The three lowest ³P° levels of Be²⁺, with all forces screened at κ = 0.006

Two electrons move in continuous space around a fixed nucleus of charge 4. In atomic units,
H = p₁²/2 + p₂²/2 − 4exp(−0.006r₁)/r₁ − 4exp(−0.006r₂)/r₂ + exp(−0.006r₁₂)/r₁₂.
The ³P° sector has L = 1, odd parity and antisymmetry in the positions of 1 and 2. Its continuum starts at E∞, the screened 1s energy of Be³⁺. Enclose its lowest levels E₁ ≤ E₂ ≤ E₃, relative to the binding energies Bₖ = E∞ − Eₖ, taking the bound on E₄ from a homotopy.

Bounds and the final ranges are rounded outwards (lower ends down, upper ends up), but Ritz values along the path to the nearest. Gaps, shortfalls and margins come from the printed numbers, unless stated otherwise.

The start. Dropping exp(−0.006r₁₂)/r₁₂ leaves H(0), two electrons in −4exp(−0.006r)/r. Counting nodes in interval arithmetic gives −7.97602698 ≤ E∞ ≤ −7.97602697. Every other orbital lies above −2.0, and twice that exceeds E∞, so below E∞ one electron stays in 1s. Screening raises a level by between 0 and 0.024:
orbital | Coulomb | screened ≥ | Coulomb + 0.024
2p | −2.00000 | −1.97610 | −1.97600
3p | −0.88889 | −0.86513 | −0.86489
4p | −0.50000 | −0.47642 | −0.47600
5p | −0.32000 | −0.29666 | −0.29600
6p | −0.22222 | −0.19917 | −0.19822
7p | −0.16327 | −0.14054 | −0.13927
8p | −0.12500 | −0.10263 | −0.10100
9p | −0.09877 | −0.07681 | −0.07477
10p | −0.08000 | −0.05849 | −0.05600
11p | −0.06612 | −0.04509 | −0.04212
Adding E∞, the lowest ³P° levels of H(0) are at least −9.9522 (1s2p), −8.8412 (1s3p), −8.4525 (1s4p), −8.2727 (1s5p), −8.1752 (1s6p), −8.1166 (1s7p), −8.0787 (1s8p), −8.0529 (1s9p), −8.0346 (1s10p) and −8.0212 (1s11p).

The homotopy. H(t) = H(0) + t exp(−0.006r₁₂)/r₁₂ increases with t, so a lower bound on a level holds for all later t. Each step picks a t at which level j is still under the known bound ρ on level j + 1, and bounds level j by Temple's inequality, Eⱼ ≥ ⟨H⟩ − σ²/(ρ − ⟨H⟩), for a function of 174 terms with variance σ². It starts from H(0)'s level 7, and rounds each bound down:
t | known | ⟨H(t)⟩ | σ² | new
0.54 | E₇ ≥ −8.0787 | −8.07950 | 6.83e-7 | E₆ ≥ −8.0804
1 | E₆ ≥ −8.0804 | −8.08573 | 2.60e-6 | E₅ ≥ −8.0863
1 | E₅ ≥ −8.0863 | −8.14121 | 3.48e-5 | E₄ ≥ −8.1419
So the index falls from 7 to 4, and that level's Ritz value at t = 1 is −8.1418.

The lowest Ritz values along the path, in the homotopy's space of 174 terms:
t | E₁ | E₂ | E₃ | E₄ | E₅
0 | −9.9521 | −8.8411 | −8.4524 | −8.2727 | −8.1752
0.25 | −9.7325 | −8.7410 | −8.3959 | −8.2367 | −8.1505
0.5 | −9.5225 | −8.6461 | −8.3425 | −8.2029 | −8.1273
0.75 | −9.3225 | −8.5567 | −8.2925 | −8.1712 | −8.1058
1 | −9.1331 | −8.4728 | −8.2458 | −8.1418 | −8.0857

Temple and Lehmann. Take the bound on E₄ as ρ = −8.1419. No level lies between E₃ and ρ, so (H − E₃)(H + 8.1419) ≥ 0. Any ψ with ⟨H⟩ < −8.1419 and variance σ² then gives E₃ ≥ ⟨H⟩ − σ²/(−8.1419 − ⟨H⟩). Temple's bound uses the third Rayleigh–Ritz function, and Lehmann's the function that maximizes the right-hand side, among
ψ = [w₂P(Ω) + w₁P(Ω − 2)] exp(−4r₁ − 0.98r₂) + w₂P(Ω − 2) exp(−6r₁ − 6r₂) − (1 ↔ 2),
where wⱼ = xⱼ + iyⱼ, and each P(n) is any polynomial of degree n in r₁, r₂, r₁₂ (absent for n < 0). The table gives the Ritz upper bound, that function's variance, the two lower bounds, and the gap from Lehmann to Ritz.
Ω | terms | Ritz | σ² | Temple | Lehmann | gap/B₃ | seconds
1 | 4 | −0.71 | 27.9 | – | – | – | 0.04
2 | 12 | −8.186 | 0.1108 | −10.7 | −8.50 | 1.2 | 0.1
3 | 28 | −8.239 | 0.0291 | −8.54 | −8.289 | 0.19 | 0.3
4 | 55 | −8.2453 | 0.00335 | −8.278 | −8.2499 | 0.017 | 0.4
5 | 96 | −8.24576 | 3.62e-4 | −8.2493 | −8.24639 | 0.0023 | 1
6 | 154 | −8.245787 | 3.17e-5 | −8.24610 | −8.245859 | 2.7e-4 | 2
Up to Ω = 1 the Ritz value exceeds −8.1419, so no lower bound is given. Interval arithmetic certifies −8.245859 ≤ E₃ ≤ −8.245787, and the upper bound gives the scale B₃ ≈ 0.2698.

A certificate of 10 terms:
ψ = (1 − 0.51r₂ + 0.046r₁₂ − 0.13r₂² − 0.016r₁₂² + 0.044r₂³ + 0.0024r₂r₁₂²) w₂ exp(−4r₁ − 0.98r₂) + (−0.044 + 0.018r₂) w₁ exp(−4r₁ − 0.98r₂) + (0.62r₁₂) w₂ exp(−6r₁ − 6r₂) − (1 ↔ 2)
has ⟨H⟩ ≈ −8.2401 and σ² ≈ 0.00638. Subtracting 0.00638/0.0982 gives E₃ ≥ −8.306, which is 0.22 B₃ short of the upper bound. Refitting without each term in turn, with unrounded coefficients, multiplies the shortfall by 2.5, 1.6, 1.2, 1.6, 1.2, 4.6, 1.2, 1.4, 1.3, 1.3.

Where the slack in E₃ is. By quadrature, each range of the larger distance holds these shares of the Ritz function's probability and variance:
max(r₁, r₂) | probability at Ω = 5 | σ² at Ω = 2 | σ² at Ω = 5
below 0.1 | < 0.1% | 1.7% | 23.3%
0.1 to 1 | 2.3% | 79.4% | 52.2%
1 to 8 | 52.0% | 16.7% | 20.8%
8 to 20 | 45.7% | 2.2% | 3.7%
above 20 | < 0.1% | < 0.1% | < 0.1%

Level 2. The lower bound on E₃, rounded down, now serves as ρ = −8.246, with
ψ = [w₂P(Ω) + w₁P(Ω − 2)] exp(−4r₁ − 1.3r₂) + w₂P(Ω − 2) exp(−6r₁ − 6r₂) − (1 ↔ 2).
Ω | terms | Ritz | σ² | Temple | Lehmann | gap/B₂ | seconds
1 | 4 | −8.411 | 0.0856 | −8.93 | −8.91 | 1.0 | 0.03
2 | 12 | −8.467 | 0.0314 | −8.61 | −8.519 | 0.10 | 0.1
3 | 28 | −8.4726 | 0.00301 | −8.486 | −8.4780 | 0.011 | 0.2
4 | 55 | −8.4728 | 4.57e-4 | −8.4749 | −8.4739 | 0.0022 | 0.4
5 | 96 | −8.472846 | 5.13e-5 | −8.47308 | −8.47297 | 2.5e-4 | 0.9
6 | 154 | −8.4728469 | 5.52e-6 | −8.472872 | −8.472861 | 2.8e-5 | 2
At Ω = 2, by the unrounded values, Lehmann gives up about 0.0028 in ⟨H⟩ to cut σ² from 0.0314 to 0.0119. So −8.472861 ≤ E₂ ≤ −8.4728469, and the upper bound gives the scale B₂ ≈ 0.4968.

A certificate of 9 terms:
ψ = (1 − 0.47r₂ + 0.12r₁₂ − 0.017r₁r₂ + 0.019r₁r₁₂ − 0.039r₁₂² − 0.035r₂³ − 0.00076r₁r₂r₁₂ + 0.0052r₂r₁₂²) w₂ exp(−4r₁ − 1.3r₂) − (1 ↔ 2)
has ⟨H⟩ ≈ −8.4718 and σ² ≈ 0.00565. Subtracting 0.00565/0.2258 gives E₂ ≥ −8.497, which is 0.049 B₂ short of the upper bound. Refitted without each term in turn, the shortfall grows by factors of 7.9, 4.0, 2.3, 1.1, 1.1, 1.6, 11, 1.0, 1.2.

What mattered for E₂. With the space at Ω = 5 restricted in one way at a time, the unrounded bounds lie this far from the unrounded Ritz value at Ω = 6, in units of B₂:
restriction | terms | Ritz above | Lehmann below
full space | 96 | 1.6e-6 | 2.4e-4
without exp(−6r₁ − 6r₂) | 76 | 9.7e-6 | 0.0015
no r₁₂ in P | 41 | 7.8e-4 | 0.029
even powers of r₁₂ in P | 60 | 1.3e-4 | 0.018
P linear in r₁₂ | 68 | 1.1e-5 | 0.0021
P quadratic in r₁₂ | 84 | 1.9e-6 | 3.3e-4
only the factor w₂ | 76 | 2.4e-6 | 3.2e-4

Level 1. The lower bound on E₂, rounded down, now serves as ρ = −8.473, with
ψ = [w₂P(Ω) + w₁P(Ω − 2)] exp(−4r₁ − 2.5r₂) + w₂P(Ω − 2) exp(−6r₁ − 6r₂) − (1 ↔ 2).
Ω | terms | Ritz | σ² | Temple | Lehmann | gap/B₁ | seconds
0 | 1 | −8.763 | 1.31 | −13.3 | −13.3 | 3.9 | 0.02
1 | 4 | −9.076 | 0.282 | −9.55 | −9.28 | 0.18 | 0.03
2 | 12 | −9.127 | 0.0818 | −9.26 | −9.141 | 0.012 | 0.1
3 | 28 | −9.1326 | 0.0105 | −9.149 | −9.1338 | 0.0010 | 0.3
4 | 55 | −9.133058 | 8.08e-4 | −9.1343 | −9.133151 | 8.0e-5 | 0.6
5 | 96 | −9.1330824 | 6.245e-5 | −9.133178 | −9.133094 | 1.0e-5 | 2
6 | 154 | −9.1330837 | 3.631e-6 | −9.1330893 | −9.1330851 | 1.2e-6 | 3
At Ω = 2, by the unrounded values, Lehmann gives up about 0.0084 in ⟨H⟩ to cut σ² from 0.0818 to 0.0137. So −9.1330851 ≤ E₁ ≤ −9.1330837, and the upper bound gives the scale B₁ ≈ 1.157.

A certificate of 8 terms:
ψ = (1 + 0.8r₂ + 0.24r₁₂ − 0.19r₁r₂ + 0.2r₁r₁₂ − 0.044r₁₂² + 0.37r₂³) w₂ exp(−4r₁ − 2.5r₂) + (0.03r₁₂) w₁ exp(−4r₁ − 2.5r₂) − (1 ↔ 2)
has ⟨H⟩ ≈ −9.13148 and σ² ≈ 0.00465. Subtracting 0.00465/0.65848 gives E₁ ≥ −9.1386, which is 0.0048 B₁ short of the upper bound. Refitted without each term in turn, the shortfall grows by factors of 73, 25, 4.9, 2.1, 2.2, 1.6, 24, 1.2.

Uncertified moments of three trial functions for E₁, where a cusp is the mean logarithmic slope of ψ at contact:
function | Ritz, Ω = 2 | Lehmann, Ω = 2 | Ritz, Ω = 6
⟨r₁⟩ = ⟨r₂⟩ | 0.9460 | 0.8967 | 0.9779
⟨r₁₂⟩ | 1.595 | 1.503 | 1.657
⟨1/r₁₂⟩ | 0.7576 | 0.7993 | 0.7414
cusp in r₁ (Kato's value: −4) | −4.015 | −4.001 | −4.000

What the starting level buys:
start at t = 0 | steps in t | E₄ ≥ | margin over E₃'s upper bound, in B₃
E₄ ≥ −8.2727 | none | −8.2727 | too low
E₅ ≥ −8.1752 | 0.705 | −8.1787 | 0.25
E₆ ≥ −8.1166 | 0.61, 1 | −8.142 | 0.38
E₇ ≥ −8.0787 | 0.54, 1, 1 | −8.1419 | 0.39
E₈ ≥ −8.0529 | 0.485, 0.94, 1, 1 | −8.1419 | 0.39
E₉ ≥ −8.0346 | 0.445, 0.86, 1, 1, 1 | −8.1419 | 0.39
E₁₀ ≥ −8.0212 | 0.41, 0.795, 1, 1, 1, 1 | −8.1419 | 0.39

What follows. One unit of energy is about 27.211 eV, and the approximate values come from the lower ends. The last 2 columns show how far each lower bound falls short of the best upper one, divided by that level's scale.
k | Bₖ | ≈ Bₖ in eV | H(0) | Lehmann
1 | 1.1570567 to 1.1570582 | 31.5 | 0.71 | 1.2e-6
2 | 0.4968199 to 0.4968341 | 13.5 | 0.74 | 2.8e-5
3 | 0.269760 to 0.269833 | 7.34 | 0.77 | 2.7e-4
The fourth ³P° level is bound by at most 0.17.